Two electrons and a fixed charge of −1 in a cavity of radius 5, lowest ³Pᵉ state: a lower bound from the local energy, built term by term

Electrons 1 and 2 move around a fixed centre of charge −1. Their distances from it are a and b, and from each other u, and ∇ acts on the coordinates of both. A hard wall confines them to a ≤ 5 and b ≤ 5. E is the lowest level with orbital angular momentum 1 and even parity. In atomic units
  H = −∇²/2 + V, with V = 1/a + 1/b + 1/u.
A large variational calculation gives E ≈ 1.753751 (computed). The task is to prove a lower bound without a basis set.

The configurations are |a − b| ≤ u ≤ a + b, with a ≤ 5 and b ≤ 5. The cosines of the triangle's angles at 1, 2 and the centre are c₁ = (a² + u² − b²)/(2au), c₂ = (b² + u² − a²)/(2bu) and c = (a² + b² − u²)/(2ab). The Cartesian coordinates x₁, y₁, x₂, y₂ are measured from the centre. The lowest state with angular momentum 0 about the z axis is unique and has no nodes beyond those that its symmetry forces, so it is χ times a function of a, b and u that is symmetric in a and b, where χ = x₁y₂ − y₁x₂. As ∇²χ = 0, ∇²(χf) = χΔf, where Δf = ∇²f + 2∇χ·∇f/χ. Then
  |∇a|² = 1, |∇b|² = 1, |∇u|² = 2, ∇a·∇b = 0, ∇a·∇u = c₁, ∇b·∇u = c₂, Δa = 4/a, Δb = 4/b, Δu = 8/u.

The local energy of φ = χ exp(−S) is
  W = Hφ/φ = V + ΔS/2 − |∇S|²/2.
For any state ψ of this form, integration by parts gives ⟨ψ|H − W|ψ⟩ = ∫|∇ψ − ψ∇φ/φ|²/2 ≥ 0, so E ≥ inf W (Barta's inequality). Here S must be finite inside the region. It may have cusps, but no kink across a surface, which would add a delta function to W. W is concave in the coefficients of S, so optimizing them is a convex problem with one constraint for each configuration, and only a few constraints are active. Adding a multiple of f to S changes W at the rate Δf/2 − ∇S·∇f. It can raise the best bound by at most its coefficient times the sum of these rates, weighted by the active constraints' Lagrange multipliers. Limits are for ε → 0⁺. Where W diverges, the constraint is that its leading coefficient is not negative, and the rates are those of that coefficient. The rates use the printed coefficients. Multipliers and optimized values are only computed. The multipliers add up to 1, apart from those where W diverges, and negligible ones are left out. “Proved” means that W ≥ the bound, with its denominators cleared, was verified rigorously for all configurations by Bernstein subdivision. Proved bounds are rounded down, and the gaps and their percentages come from the bounds and E as printed.

Start with S = α(a + b) + βu + γ(ln(25 − a²) + ln(25 − b²)), for which
  W = (2α + 1)/a + (2α + 1)/b + (4β + 1)/u − β² − 5γ/(25 − a²) − 2γa²/(25 − a²)² − 5γ/(25 − b²) − 2γb²/(25 − b²)² − (α − 2γa/(25 − a²))²/2 − (α − 2γb/(25 − b²))²/2 − βc₁(α − 2γa/(25 − a²)) − βc₂(α − 2γb/(25 − b²)).
With γ = −1, β = −0.1 and α = 0.2, E ≥ 1.53 is proved, which leaves a gap of 0.22 to the computed E.
At the optimum, the active constraints are:
  (1) a = 3.36, b = 3.36, u = 5.03 (97° apart as seen from the centre): multiplier 1
  (2) a = 5 − ε, b = 5 − ε, u = 2 (both at the wall, 23° apart as seen from the centre): ε²W → −γ² − γ, multiplier 0.39
Constraint (1) lies on a = b, where
  W = −β²(4b² − u²)/(4b²) + 2(2α + 1)/b + (4β + 1)/u − 10γ/(25 − b²) − 4γb²/(25 − b²)² − (α + 0.5βu/b − 2γb/(25 − b²))².

Each new term comes from a scan of simple ones, with constants sized from the variational wave function. Every candidate in turn is added, with all the coefficients roughly optimized, and one is picked by how much of the gap it closes, with a penalty for a long Δf. The other candidates shown are sampled afterwards, favouring those that gain, but leaving out any that beat it or nearly tie. Pairs of the candidates shown are tried too, though some may be skipped. A pair is kept only if it looks clearly better than those tried that include the term picked and have no tiny coefficient. The search also tries dropping a term that it added earlier, or changing any constant in it. These tries are reported only when they are adopted.

Round 1. About 120 candidates are tried for a term δf, including these:
  f = b²/(a + u) + a²/(b + u), Δf = 10/(a + u) − 4b²/(a(a + u)²) − 8b²/(u(a + u)²) − 4bc₂/(a + u)² + 2b²(3 + 2c₁)/(a + u)³ + 10/(b + u) − 4a²/(b(b + u)²) − 8a²/(u(b + u)²) − 4ac₁/(b + u)² + 2a²(3 + 2c₂)/(b + u)³.
  f = ln(5 + a + b − u), Δf = 4/(a(5 + a + b − u)) + 4/(b(5 + a + b − u)) − 8/(u(5 + a + b − u)) − 2(2 − c₁ − c₂)/(5 + a + b − u)².
  f = (a² − b²)²/(20 + u), Δf = 8a²/(20 + u) + 8b²/(20 + u) − 8(a² − b²)²/(u(20 + u)²) − 8ac₁(a² − b²)/(20 + u)² + 8bc₂(a² − b²)/(20 + u)² + 4(a² − b²)²/(20 + u)³.
  f = ln(3 + a²) + ln(3 + b²), Δf = 10/(3 + a²) − 4a²/(3 + a²)² + 10/(3 + b²) − 4b²/(3 + b²)².
  f = b(a − u)/(3 + a + u) + a(b − u)/(3 + b + u).
One more from the sample is left out, because its weighted sum of rates is unreliable.
With all the coefficients optimized again:
  f | rates at (1), (2) | weighted sum | best δ | bound
  b²/(a + u) + a²/(b + u) | 0.25, 0 | 0.25 | 0.078 | 1.560
  ln(5 + a + b − u) | −0.012, 0 | −0.012 | −0.32 | 1.543
  (a² − b²)²/(20 + u) | 3.6, 0 | 3.6 | 0.028 | 1.629
  ln(3 + a²) + ln(3 + b²) | −0.10, 0 | −0.1 | −2.1 | 1.699
  b(a − u)/(3 + a + u) + a(b − u)/(3 + b + u) | −0.083, 0 | −0.083 | −0.46 | 1.574
Keep ln(3 + a²) + ln(3 + b²), so that S = α(a + b) + βu + γ(ln(25 − a²) + ln(25 − b²)) + δ(ln(3 + a²) + ln(3 + b²)).
With δ = −2.1, γ = −1, β = −0.1 and α = 1.18, E ≥ 1.697 is proved, which leaves a gap of 0.057.
At the optimum, the active constraints are:
  (1) a = 3.81, b = 3.81, u = 4.72 (77° apart as seen from the centre): multiplier 0.58
  (2) a = 3.53, b = 1.97, u = 5.5 (in line on opposite sides of the centre): multiplier 0.27
  (3) a = 2.1, b = 2.1, u = 4.2 (in line on opposite sides of the centre): multiplier 0.15
  (4) a = 5 − ε, b = 5 − ε, u = 2 (both at the wall, 23° apart as seen from the centre): ε²W → −γ² − γ, multiplier 0.26
Constraint (3) lies on a = b, u = 2b, where
  W = (8α + 4β + 5)/(2b) − 10γ/(25 − b²) − 4γb²/(25 − b²)² + 10δ/(3 + b²) − 4δb²/(3 + b²)² − (α + β − 2γb/(25 − b²) + 2δb/(3 + b²))².

Round 2. About 120 candidates are tried for a term ηf, including these:
  f = ln(5 + u), Δf = 8/(u(5 + u)) − 2/(5 + u)².
  f = ln(10 + a + u) + ln(10 + b + u), Δf = 4/(a(10 + a + u)) + 8/(u(10 + a + u)) − (3 + 2c₁)/(10 + a + u)² + 4/(b(10 + b + u)) + 8/(u(10 + b + u)) − (3 + 2c₂)/(10 + b + u)².
  f = ln(20 + a + u) + ln(20 + b + u), Δf = 4/(a(20 + a + u)) + 8/(u(20 + a + u)) − (3 + 2c₁)/(20 + a + u)² + 4/(b(20 + b + u)) + 8/(u(20 + b + u)) − (3 + 2c₂)/(20 + b + u)².
  f = u², Δf = 20.
With all the coefficients optimized again:
  f | rates at (1), (2), (3), (4) | weighted sum | best η | bound
  ln(5 + u) | −0.029, −0.011, 0.071, 0 | −0.0091 | −1.2 | 1.709
  ln(10 + a + u) + ln(10 + b + u) | −0.076, 0.031, 0.18, 0 | −0.0087 | −1.4 | 1.706
  ln(20 + a + u) + ln(20 + b + u) | −0.0465, 0.0228, 0.116, 0 | −0.0034 | −3.7 | 1.707
  u² | 0.27, 1.8, 8.4, 0 | 1.9 | 0.0052 | 1.707
Keep ln(5 + u), so that S = α(a + b) + βu + γ(ln(25 − a²) + ln(25 − b²)) + δ(ln(3 + a²) + ln(3 + b²)) + η ln(5 + u).
With η = −1.2, δ = −2, γ = −1, β = 0.008 and α = 1.132, E ≥ 1.707 is proved, which leaves a gap of 0.047.
At the optimum, the active constraints are:
  (1) a = 3.82, b = 3.82, u = 3.89 (61° apart as seen from the centre): multiplier 0.41
  (2) a = 3.68, b = 3.68, u = 7.36 (in line on opposite sides of the centre): multiplier 0.32
  (3) a = 2, b = 2, u = 4 (in line on opposite sides of the centre): multiplier 0.27
  (4) a = 5 − ε, b = 2 − ε, u = 3 (electron 1 at the wall, in line on the same side of the centre): ε²W → −γ²/2 − γ/2, multiplier 0.53

Round 3. About 110 candidates are tried for a term ζf, including these:
  f = (a² − b²)²/(2 + u), Δf = 8a²/(2 + u) + 8b²/(2 + u) − 8(a² − b²)²/(u(2 + u)²) − 8ac₁(a² − b²)/(2 + u)² + 8bc₂(a² − b²)/(2 + u)² + 4(a² − b²)²/(2 + u)³.
  f = u/(5 + a + b), Δf = 8/(u(5 + a + b)) − 2(c₁ + c₂)/(5 + a + b)² − 4u/(a(5 + a + b)²) − 4u/(b(5 + a + b)²) + 4u/(5 + a + b)³.
  f = (b − u)³/(1 + a)² + (a − u)³/(1 + b)².
One more from the sample is left out, because its weighted sum of rates is unreliable.
With all the coefficients optimized again:
  f | rates at (1), (2), (3), (4) | weighted sum | best ζ | bound
  (a² − b²)²/(2 + u) | 20, 12, 5.3, 0 | 13 | 0.0018 | 1.720
  u/(5 + a + b) | 0.038, −0.066, −0.0081, 0 | −0.0077 | −0.19 | 1.710
  (b − u)³/(1 + a)² + (a − u)³/(1 + b)² | −0.036, 2.4, 1.1, 0 | 1.1 | 0.00089 | 1.709
Keep (a² − b²)²/(2 + u), so that S = α(a + b) + βu + γ(ln(25 − a²) + ln(25 − b²)) + δ(ln(3 + a²) + ln(3 + b²)) + η ln(5 + u) + ζ(a² − b²)²/(2 + u).
With ζ = 0.0018, η = −1.27, δ = −1.85, γ = −1, β = 0.005 and α = 1.077, E ≥ 1.719 is proved, which leaves a gap of 0.035.
At the optimum, the active constraints are:
  (1) a = 3.9, b = 2.2, u = 6 (158° apart as seen from the centre): multiplier 0.58
  (2) a = 3.71, b = 3.71, u = 2.83 (45° apart as seen from the centre): multiplier 0.29
  (3) a = 3.96, b = 2.21, u = 4.98 (104° apart as seen from the centre): multiplier 0.11
  (4) a = 3.6, b = 3.6, u = 7.2 (in line on opposite sides of the centre): multiplier 0.02
  (5) a = 5 − ε, b = 5 − ε, u = 2 (both at the wall, 23° apart as seen from the centre): ε²W → −γ² − γ, multiplier 0.24

Round 4. About 100 candidates are tried for a term κf, including these:
  f = a²b², Δf = 10a² + 10b².
  f = ln(20 + a² + b²), Δf = 20/(20 + a² + b²) − 4a²/(20 + a² + b²)² − 4b²/(20 + a² + b²)².
  f = ln(20 + a² + b² + u²), Δf = 4(200 + 9a² + 9b² + 6u²)/(20 + a² + b² + u²)².
  f = (a² − b²)²/(20 + u).
  f = b²/(10 + a + u) + a²/(10 + b + u).
With all the coefficients optimized again:
  f | rates at (1), (2), (3), (4), (5) | weighted sum | best κ | bound
  a²b² | 54, −38, 51, −8.7, 0 | 26 | 0.00045 | 1.728
  ln(20 + a² + b²) | 0.015, −0.082, −0.0047, −0.039, 0 | −0.016 | −0.43 | 1.726
  ln(20 + a² + b² + u²) | −0.079, 0.053, −0.038, −0.17, 0 | −0.038 | −0.20 | 1.725
  (a² − b²)²/(20 + u) | −2.8, 4.8, −3.6, 3.8, 0 | −0.55 | −0.0025 | 1.721
  b²/(10 + a + u) + a²/(10 + b + u) | 0.044, −0.23, −0.012, 0.015, 0 | −0.042 | −0.26 | 1.724
Keep a²b², so that S = α(a + b) + βu + γ(ln(25 − a²) + ln(25 − b²)) + δ(ln(3 + a²) + ln(3 + b²)) + η ln(5 + u) + ζ(a² − b²)²/(2 + u) + κa²b².
With κ = 0.0005, ζ = 0.00248, η = −1.17, δ = −1.73, γ = −1, β = −0.003 and α = 0.982, E ≥ 1.727 is proved, which leaves a gap of 0.027.
At the optimum, the active constraints are:
  (1) a = 3.82, b = 3.82, u = 5.42 (90° apart as seen from the centre): multiplier 0.4291
  (2) a = 3.67, b = 2.12, u = 5.79 (in line on opposite sides of the centre): multiplier 0.33
  (3) a = 4.06, b = 2.27, u = 1.79 (in line on the same side of the centre): multiplier 0.13
  (4) a = 2.14, b = 2.14, u = 4.28 (in line on opposite sides of the centre): multiplier 0.11
  (5) a = 3.7, b = 3.7, u = 7.4 (in line on opposite sides of the centre): multiplier 0.0009
  (6) a = 5 − ε, b = 2 − ε, u = 3 (electron 1 at the wall, in line on the same side of the centre): ε²W → −γ²/2 − γ/2, multiplier 0.5

Round 5. About 100 candidates are tried for a term νf, including these:
  f = (a² − b²)²/(20 + u).
  f = (a² − b²)², Δf = 8a² + 8b².
  f = b²/(a + u) + a²/(b + u).
  f = b/(3 + a + u) + a/(3 + b + u).
With all the coefficients optimized again:
  f | rates at (1), (2), (3), (4), (5), (6) | weighted sum | best ν | bound
  (a² − b²)²/(20 + u) | 4.6, −1.0, −4.8, 1.5, 4.0, 0 | 1.2 | 0.0071 | 1.7329
  (a² − b²)² | 120, −25, −84, 37, 110, 0 | 36 | 0.00029 | 1.7333
  b²/(a + u) + a²/(b + u) | −0.13, 0.26, −2.6, 1.0, 0.092, 0 | −0.20 | −0.031 | 1.7302
  b/(3 + a + u) + a/(3 + b + u) | −0.013, 0.036, −0.20, 0.10, 0.015, 0 | −0.0087 | −0.071 | 1.7287
Keep (a² − b²)², so that S = α(a + b) + βu + γ(ln(25 − a²) + ln(25 − b²)) + δ(ln(3 + a²) + ln(3 + b²)) + η ln(5 + u) + ζ(a² − b²)²/(2 + u) + κa²b² + ν(a² − b²)².
With ν = 0.0003, κ = 0.0008, ζ = 0.0018, η = −1.2, δ = −1.44, γ = −0.999, β = −0.002 and α = 0.826, E ≥ 1.732 is proved, which leaves a gap of 0.022.
At the optimum, the active constraints are:
  (1) a = 3.62, b = 2.4, u = 6.02 (in line on opposite sides of the centre): multiplier 0.713
  (2) a = 4.1, b = 2.52, u = 3.69 (62° apart as seen from the centre): multiplier 0.2
  (3) a = 4.23, b = 4.23, u = 2.22 (30° apart as seen from the centre): multiplier 0.08
  (4) a = 4.83, b = 4.83, u = 0.59 (7° apart as seen from the centre): multiplier 0.007

Round 6. Try other constants in the term ln(3 + a²) + ln(3 + b²), written as ln(k + a²) + ln(k + b²):
  k = 0.5: 1.7347
  k = 1: 1.7410
  k = 10: 1.7194
  k = 20: 1.7383
Keep k = 1, so that S = α(a + b) + βu + γ(ln(25 − a²) + ln(25 − b²)) + δ(ln(1 + a²) + ln(1 + b²)) + η ln(5 + u) + ζ(a² − b²)²/(2 + u) + κa²b² + ν(a² − b²)².
With ν = 0.0007, κ = 0.00137, ζ = 0.0013, η = −1.1, δ = −0.616, γ = −0.99, β = −0.013 and α = 0.44, E ≥ 1.7404 is proved, which leaves a gap of 0.013.
At the optimum, the active constraints are:
  (1) a = 3.15, b = 3.13, u = 5.61 (127° apart as seen from the centre): multiplier 0.69
  (2) a = 4.28, b = 2.93, u = 3.58 (56° apart as seen from the centre): multiplier 0.15
  (3) a = 4.23, b = 1.4, u = 5.63 (in line on opposite sides of the centre): multiplier 0.13
  (4) a = 4.7, b = 4.7, u = 0.8 (10° apart as seen from the centre): multiplier 0.03

Round 7. About 80 candidates are tried for a term τf, including these:
  f = 1/(20 + a + u) + 1/(20 + b + u), Δf = −4/(a(20 + a + u)²) − 8/(u(20 + a + u)²) + 2(3 + 2c₁)/(20 + a + u)³ − 4/(b(20 + b + u)²) − 8/(u(20 + b + u)²) + 2(3 + 2c₂)/(20 + b + u)³.
  f = ln(30 + a² + u²) + ln(30 + b² + u²), Δf = 30/(30 + a² + u²) − 4a²/(30 + a² + u²)² − 8u²/(30 + a² + u²)² − 8auc₁/(30 + a² + u²)² + 30/(30 + b² + u²) − 4b²/(30 + b² + u²)² − 8u²/(30 + b² + u²)² − 8buc₂/(30 + b² + u²)².
  f = a²u + b²u, Δf = 8a²/u + 8b²/u + 20u + 4ac₁ + 4bc₂.
  f = b²/(a + u) + a²/(b + u).
  f = b(a − u)/(20 + a + u) + a(b − u)/(20 + b + u).
One more from the sample is left out, because its weighted sum of rates is unreliable.
With all the coefficients optimized again:
  f | rates at (1), (2), (3), (4) | weighted sum | best τ | bound
  1/(20 + a + u) + 1/(20 + b + u) | 0.00023, 0.0012, 0.00093, −0.0044 | 0.00033 | 24 | 1.7455
  ln(30 + a² + u²) + ln(30 + b² + u²) | 0.0028, −0.060, −0.23, −0.78 | −0.060 | −0.13 | 1.7466
  a²u + b²u | 32, −12, −13, 170 | 24 | 0.00050 | 1.7479
  b²/(a + u) + a²/(b + u) | 0.44, −0.88, −0.77, −12 | −0.29 | −0.019 | 1.7441
  b(a − u)/(20 + a + u) + a(b − u)/(20 + b + u) | −0.024, −0.088, 0.37, −4.0 | −0.10 | −0.12 | 1.7462
Keep a²u + b²u, so that S = α(a + b) + βu + γ(ln(25 − a²) + ln(25 − b²)) + δ(ln(1 + a²) + ln(1 + b²)) + η ln(5 + u) + ζ(a² − b²)²/(2 + u) + κa²b² + ν(a² − b²)² + τ(a²u + b²u).
With τ = 0.0005, ν = 0.00058, κ = 0.0013, ζ = 0.0018, η = −1.2, δ = −0.6, γ = −0.9999, β = −0.009 and α = 0.4161, E ≥ 1.7477 is proved, which leaves a gap of 0.0061.

In all, S = 0.4161(a + b) − 0.009u − 0.9999(ln(25 − a²) + ln(25 − b²)) − 0.6(ln(1 + a²) + ln(1 + b²)) − 1.2 ln(5 + u) + 0.0018(a² − b²)²/(2 + u) + 0.0013a²b² + 0.00058(a² − b²)² + 0.0005(a²u + b²u)
gives E ≥ 1.7477. The gap is 2.7% of the first one. Optimized, all the terms give 1.7479, and leaving out one that was added earlier would give:
  without ln(1 + a²) + ln(1 + b²): 1.707
  without ln(5 + u): 1.7406
  without (a² − b²)²/(2 + u): 1.7424
  without a²b²: 1.730
  without (a² − b²)²: 1.730